The spin of three strongly repelling electrons on a ring of 6 sites

The six sites have one orbital each, and the six bonds are 1–2–3–4–5–6 and 1–6. The Hamiltonian is H = −t Σ hᵢⱼ + U Σ nᵢ↑nᵢ↓, where hᵢⱼ = Σσ (c†ᵢσ cⱼσ + h.c.) hops along a bond. Here t = 1, so energies are in units of t.

This finite Hubbard model holds three electrons, and E(S) is its lowest energy with total spin S. Which spin does the ground state have at large U, and from which U on can that be proved?

Each U that suffices for the proof is rounded up, and any U up to which a trial state wins is rounded down. Ratios come from the printed numbers.

The one-electron levels are ±2 and ±1 (twice). The fully polarized state fills the lowest three, for an energy of −4.0000 at any U. Let T be the hopping, P project on states with no doubly occupied site, and Q = 1 − P. At U = ∞ only PTP is left.

S | multiplets in P | in Q | lowest of T | lowest of PTP
1/2 | 40 | 30 | −5.0000 | −3.7588
3/2 | 20 | 0 | −4.0000 | −4.0000

The quartet wins at U = ∞, and since that state feels no repulsion, its energy E* ≈ −4.0000 is an upper bound at every U. For another spin, let γ be the height of PTP above E*, and κ the depth of T below E*, so that Q(H − E*)Q ≥ U − κ. With B = QTP, the Schur complement shows that this spin lies above E* once U > κ + ‖B(PTP − E*)⁻¹B†‖, and more crudely once U > κ + ‖B‖²/γ. For S = 1/2 the crude value is about 1.0000 + 8.26/0.2412. Keeping all of QHQ gives the exact U at which the spin passes E*. Each value is rounded up and verified (<0.01 s in all), and covers every larger U.

S | κ | γ | ‖B‖² | U that suffices: crude | with the resolvent | with all of QHQ
1/2 | 1.0000 | 0.2412 | 8.26 | 35.3 | 13.8 | 10.4

So the ground state is a quartet for every U ≥ 10.4. The crude test asks for 3.4 times that, and the resolvent for 1.33 times. A trial state with S = 1/2 beats E* at U = 10.3 and below. Uncertified values of E(S) − E*, for the spins that depend on U, are:

U | S = 1/2
0.5 | −0.846
1 | −0.717
2 | −0.517
5 | −0.199
10 | −0.007
20 | 0.111
50 | 0.188

Other electron numbers N < 6 go the same way. Near ties at U = ∞ are left undecided. Each other spin listed has no states in Q, and so stays above E* at every U.

N | E* | other S | κ | γ
2 | −3.4641 (S = 0) | 1 | −0.4641 | 0.4641
4 | −3.464 (S = 0 or 1, within 0.01) | – | – | –
5 | −2.000 (S = 1/2 or 5/2, within 0.01) | – | – | –